The 4fπ level of ClLi¹⁹⁺ at R = 1.2 bohr

An electron in ℝ³ has H = −½Δ − 17/r_A − 3/r_B in atomic units, with A and B fixed 1.2 apart. In ξ = (r_A+r_B)/1.2 and η = (r_B−r_A)/1.2, 4fπ has axial angular momentum m = 1, no node in ξ and 2 nodes in η. We enclose the 4fπ eigenvalue E.

Bounds are rounded outwards (lower ones down, upper ones up). Gaps and percentages come from the printed numbers, unless stated otherwise.

At R = 0 the level is the 4f state of charge 20, at −25/2. 2pπ, 3dπ and 4fπ never cross, so at large R they end at −289/8 (n = 2 on A), −289/18 (n = 3 on A) and −289/32 (n = 4 on A), 4fπ with parabolic numbers n₁ = 0, n₂ = 2.

With E = −(25/18)p², 2r_Ar_B(H−E) splits into
X = −∂(ξ²−1)∂ + 1/(ξ²−1) + p²(ξ²−1) − 24ξ on ξ > 1 and Y = −∂(1−η²)∂ + 1/(1−η²) + p²(1−η²) − 16.8η on |η| < 1.
Let α be X's lowest eigenvalue, and β Y's third. Both grow with p, and they cancel at the p of 4fπ. So any p and λ with α ≥ λ ≥ −β prove E ≥ −(25/18)p², and the reverse inequalities prove the reverse.

For a lower bound take p = 3.01 and λ = −19.1, and put ν = 24/2p = 1200/301 and x = 6.02(ξ−1). Expand in Laguerre functions, f = √x e^(−x/2) Σ cₖLₖ⁽¹⁾(x), whose squared norms go as the binomials C(k+1,1). X is the diagonal 12.04(k+1) − ν(ν−1) − 24, plus D†D with D = x d/dx + x/2 − 899/301, minus 3.01/(x+12.04). D†D is a sum of squares that link neighbouring k. The last term is −1/4 plus more squares, since f²x/(x+12.04) is the minimum of (f−d)² + xd²/12.04 over a second series d with coefficients dₖ. Dropping the squares that reach k ≥ 3 can only lower X + 19.1. It leaves a diagonal tail ≥ 31.1 and this form, exact in the proof and rounded here:
−5.017c₀² + 14.05c₁² + 57.19c₂² + (2.487c₀ + 2c₁)² + 2(1.487c₁ + 3c₂)² + 0.25(c₀ − d₀)² + 0.5(c₁ − d₁)² + 0.75(c₂ − d₂)² + 0.04153(d₀ − d₁)² + 0.1246(d₁ − d₂)².
Gaussian elimination, here and below on the exact form, gives the pivots 0.292 (d₀), 1.20 (c₀), 0.659 (d₁), 2.20 (c₁), 0.849 (d₂), 39.5 (c₂). Each negative one counts an eigenvalue under λ, and with no negative pivot, α ≥ −19.1.

On series Σ (2l+1)uₗPₗ⁽¹⁾(η) of associated Legendre functions, Y − 19.1 has the form Σ C(l+1,2)[(2l+1)(l²+l−35.9)uₗ² + 16.8(l+2)(uₗ−uₗ₊₁)² + 9.0601(l+2)(l+3)(uₗ−uₗ₊₂)²/(2l+3)]. Dropping the squares that reach l ≥ 9 leaves a tail ≥ 54.1 and this symmetric 8×8 band matrix:
l | diagonal | to l+1 | to l+2 | pivot
1 | −29.56 | −50.4 | −21.74 | −29.6
2 | −118.8 | −201.6 | −77.66 | −32.9
3 | −95.25 | −504 | −181.2 | 744
4 | 504.6 | −1008 | −345.9 | 670
5 | 2565 | −1764 | −585.4 | 918
6 | 7511 | −2822 | −913.3 | 1576
7 | 16083 | −4234 | – | 4046
8 | 27240 | – | – | 15556
With 2 negative pivots, β ≥ 19.1 and E ≥ −(25/18)(3.01)² ≥ −12.584.

For an upper bound keep every square, but set the coefficients with k ≥ 3 or l ≥ 9 to zero, which can only raise α and β. At p = 3, λ = −19.1 and ν = 4, X + 19.1 gives
−5.15c₀² + 13.7c₁² + 56.55c₂² + (2.5c₀ + 2c₁)² + 2(1.5c₁ + 3c₂)² + 3(0.5c₂)² + 0.25(c₀ − d₀)² + 0.5(c₁ − d₁)² + 0.75(c₂ − d₂)² + 0.04167(d₀ − d₁)² + 0.125(d₁ − d₂)² + 0.25d₂²,
which is about −0.057 at (d₀, c₀, d₁, c₁, d₂, c₂) = (17, 21, −3, −5, 0, 1), so α < −19.1. Y − 19.1 gives Σ C(l+1,2)[(2l+1)(l²+l−35.9)uₗ² + 16.8(l+2)(uₗ−uₗ₊₁)² + 9(l+2)(l+3)(uₗ−uₗ₊₂)²/(2l+3)]:
l | diagonal | to l+1 | to l+2 | pivot
1 | −29.7 | −50.4 | −21.6 | −29.7
2 | −119.4 | −201.6 | −77.14 | −33.8
3 | −96.6 | −504 | −180 | 723
4 | 501.8 | −1008 | −343.6 | 655
5 | 2560 | −1764 | −581.5 | 865
6 | 7503 | −2822 | −907.2 | 1154
7 | 17414 | −4234 | – | 437
8 | 35158 | – | – | −100140
With 3 negative pivots, β < 19.1 and E < −12.500.

Keeping N Laguerre and L Legendre terms, and tuning p, gives these bounds on E. The spreads are the distances between the two bounds on α, and on β, at the true p.
N | L | α spread | β spread | lower | upper | gap/(−E) | time
0 | 0 | – | – | −78.2 | none | – | 8 ms
2 | 4 | 0.2 | 8 | −20.5 | −11.3 | 73% | 9 ms
2 | 6 | 0.2 | 1 | −13.27 | −12.42 | 6.8% | 7 ms
3 | 8 | 0.0005 | 0.01 | −12.5307 | −12.5223 | 0.067% | 7 ms
3 | 10 | 0.0005 | 3×10⁻⁵ | −12.52320 | −12.52282 | 0.0030% | 10 ms
4 | 10 | 8×10⁻⁷ | 3×10⁻⁵ | −12.522943 | −12.522918 | 0.00020% | 10 ms
4 | 12 | 8×10⁻⁷ | 3×10⁻⁸ | −12.52292026 | −12.52291968 | 4.6×10⁻⁶% | 10 ms
The first row, with no squares, solves 4p + 12/p − 144/p² = 29.05. With long cuts but one whole group of squares omitted, the bound is −30.2 without 16.8(1−η) (141% too low), −20.7 without p²(1−η²) (65% too low), −15.3 without D†D (22% too low) and −12.555 without the differences of the dₖ (0.26% too low).

Uncertified, the eigenfunctions of X and Y for 4fπ have ⟨ξ⟩ = 1.518, ⟨ξ²⟩ = 2.421, ⟨η⟩ = −0.117 and ⟨η²⟩ = 0.333. So ⟨1/r_A⟩ = (5/3)(1.518 − 0.117)/(2.421 − 0.333) = 1.12, ⟨1/r_B⟩ = (5/3)(1.518 + 0.117)/(2.421 − 0.333) = 1.31. Their unrounded values give ⟨−½Δ⟩ = 10.4 and, by the virial theorem, dE/dR = 1.8.

Stretching ClLi¹⁹⁺ in 4fπ, cuts that reach a gap of 0.01% before rounding give:
R | p | N | L | E
0.6 | 1.5 | 4 | 7 | [−12.915, −12.913]
1.2 | 3.0 | 3 | 9 | [−12.524, −12.522]
2 | 4.7 | 3 | 11 | [−11.137, −11.136]
3 | 6.8 | 3 | 13 | [−10.294, −10.292]
5 | 11 | 3 | 17 | [−9.7220, −9.7215]
10 | 22 | 2 | 24 | [−9.3541, −9.3530]
At R = 0.6 the level is below both its limits, so neither −25/2 nor −289/32 bounds it from below.